A bulk donor with uniaxial chiral spin–orbit coupling, in a Zeeman field

In effective atomic units, H = ½p² + 0.6(σ_xp_x + σ_yp_y) + σ_zp_z − 0.2σ_z − 1/r, with Pauli matrices σ. Enclose E, the lowest level with J_z = L_z + σ_z/2 = 3/2, in the 3D continuum.

Bounds are rounded outwards (lower ones down, upper ones up). Gaps and percentages come from the printed numbers.

Without the attraction, H₀ has the lowest band ½p² − √((0.6p_x)² + (0.6p_y)² + (p_z − 0.2)²). At its minimum the spin lies along the field, and the energy is E₀ = −1²/2 − 0.2 = −0.7.

Absorbing the coupling into a matrix gauge field costs at most (0.36 + 0.36 + 1)/2, so the diamagnetic inequality gives E ≥ −0.5 − 0.86 − 0.2 = −1.56. Giving 0.165p² to the attraction puts its lowest level in this sector, n = 2, at −0.125/0.33. Then the band of H₀ − 0.165p² starts at −1²/1.34 − 0.2 = −317/335. Together, E ≥ −1.3251. From above, the trial function r e^(−λr) with nℓ, m, spin = 2p, 1, ↑ has ⟨H⟩ = 0.5λ² − 0.5λ − 0.2, and λ = 0.5 gives E ≤ −0.325.

To prove E ≥ ε, show that H − ε has no negative eigenvalue. For a share t of the kinetic energy, write H − ε = [t(p² + λ²)/2 − 1/r] + W. The bracket is diagonal in the Sturmians, which are Coulomb functions with the common exponent λ and ⟨1/r⟩ = 1, here times i^ℓ. Its entries are tλn − 1, with n = radial nodes + ℓ + 1, so only the first few are negative. If W ≥ 0, then W ≥ WP(PWP)⁻¹PW for any projector P (Aronszajn), and with P on a few Sturmians that leaves a finite matrix. For one function φ, with w = ⟨s, Wφ⟩ on each Sturmian s, the determinant changes sign, so that one negative eigenvalue is lifted, if ⟨φ, Wφ⟩ + Σw²/(tλn − 1) < 0. Sturmians left out of a table have w = 0.

Take t = 0.3, λ = 1.3 and ε = −1.17. Then the band of H₀ − 0.15p² starts at −1²/1.4 − 0.2 = −32/35. That is at least ε + tλ²/2 = −0.9165, so W ≥ 0. For the single Sturmian φ with nℓ, m, spin = 2p, 1, ↑,
  Wφ = [1.82/r + 0.325 + 0.6(σ_xp_x + σ_yp_y) + σ_zp_z − 0.2σ_z]φ.
The table has each operator's element between s and φ at λ = 1. By scaling, w is their sum with the weights 0.325/1.3 = 0.25, 0.6, 1 and −0.2/1.3 ≈ −0.15385, plus 1.82 for s = φ.
s (nℓ, m, spin) | overlap | σ_xp_x + σ_yp_y | σ_zp_z | σ_z | w | tλn − 1 | w²/(tλn − 1)
2p, 1, ↑ | 2 | 0 | 0 | 2 | 2.012 | −0.22 | −18.40
3p, 1, ↑ | −1 | 0 | 0 | −1 | −0.09615 | 0.17 | 0.05438
3d, 2, ↓ | 0 | −2 | 0 | 0 | −1.200 | 0.17 | 8.471
3d, 1, ↑ | 0 | 0 | 1 | 0 | 1.000 | 0.17 | 5.882
The last column and ⟨φ, Wφ⟩ = 2.012 add up to −2.0 < 0. That lifts the bracket's only negative entry, so E ≥ −1.17.

Now P takes all Sturmians with n ≤ N. The upper bound is Rayleigh–Ritz's in the same shells, with its own λ, and both are checked in interval arithmetic.
N | functions | λ | t | lower | upper | gap/binding | seconds, given λ
2 | 1 | 1.4 | 0.28 | −1.17 | −0.32 | 5.2 | 0.009
3 | 4 | 1.3 | 0.23 | −1.05 | −0.68 | 2.3 | 0.009
4 | 9 | 1.3 | 0.19 | −0.98 | −0.776 | 1.2 | 0.01
6 | 25 | 1.3 | 0.14 | −0.907 | −0.843 | 0.39 | 0.01
8 | 49 | 1.3 | 0.122 | −0.875 | −0.8594 | 0.095 | 0.02
11 | 100 | 1.3 | 0.116 | −0.86480 | −0.86373 | 0.0065 | 0.03
15 | 196 | 1.3 | 0.116 | −0.864154 | −0.864129 | 1.5e-4 | 0.09
21 | 400 | 1.3 | 0.116 | −0.864140960 | −0.864140899 | 3.7e-7 | 0.3
The binding energy obeys 0.164140899 ≤ E₀ − E ≤ 0.164140960, and relative gaps use its lower end. The earlier lower bounds fall short of the best upper one by 424% (diamagnetic inequality), 281% (shared kinetic energy) and 186% (one-function projection).

Perturbation theory from −1/8 adds −0.2 at first order, and −1.22 (ℓ = 2) at second order. Its total, −1.545, is below the best lower bound by 415% of the binding energy.

Keeping only the lowest angular momenta, at N = 15 and the same λ, with t searched afresh:
max ℓ | its weight in ψ at N = 21 (uncertified) | lower | upper
1 | 0.1627 | −1.17 | −0.32
2 | 0.2797 | −1.05 | −0.70
3 | 0.2406 | −0.98 | −0.790
4 | 0.1572 | −0.931 | −0.830
5 | 0.0858 | −0.900 | −0.848

The best Ritz function's moments (uncertified), with the first trial's in brackets, are ⟨1/r⟩ ≈ 0.325 (0.250), ⟨r⟩ ≈ 3.83 (5.00), ⟨σ_xp_x + σ_yp_y⟩ ≈ −0.171 (0), ⟨σ_zp_z⟩ ≈ −0.919 (0) and ⟨σ_z⟩ ≈ 0.954 (1.00).

Other levels, bounded the same way:
sector | level | lower | upper | level − E ≥ | ≤
J_z = 1/2 | 1 | −1.29706 | −1.29705 | −0.43292 | −0.43290
J_z = −1/2 | 1 | −0.98743 | −0.98741 | −0.12329 | −0.12326
J_z = −3/2 | 1 | −0.77695 | −0.77675 | 0.08719 | 0.08740

The sector's lowest level of H + gσ_z is concave in g, and its slope is the mean ⟨σ_z⟩. So the chords between lower bounds at ±g and E ≤ −0.864140899 enclose that mean.
g | lower at g | lower at −g | mean ≥ | ≤
0.06 | −0.807169103 | −0.921565495 | 0.9495 | 0.9571
0.006 | −0.858421242 | −0.869865164 | 0.95327 | 0.95405
0.0006 | −0.863568784 | −0.864713189 | 0.95352 | 0.95382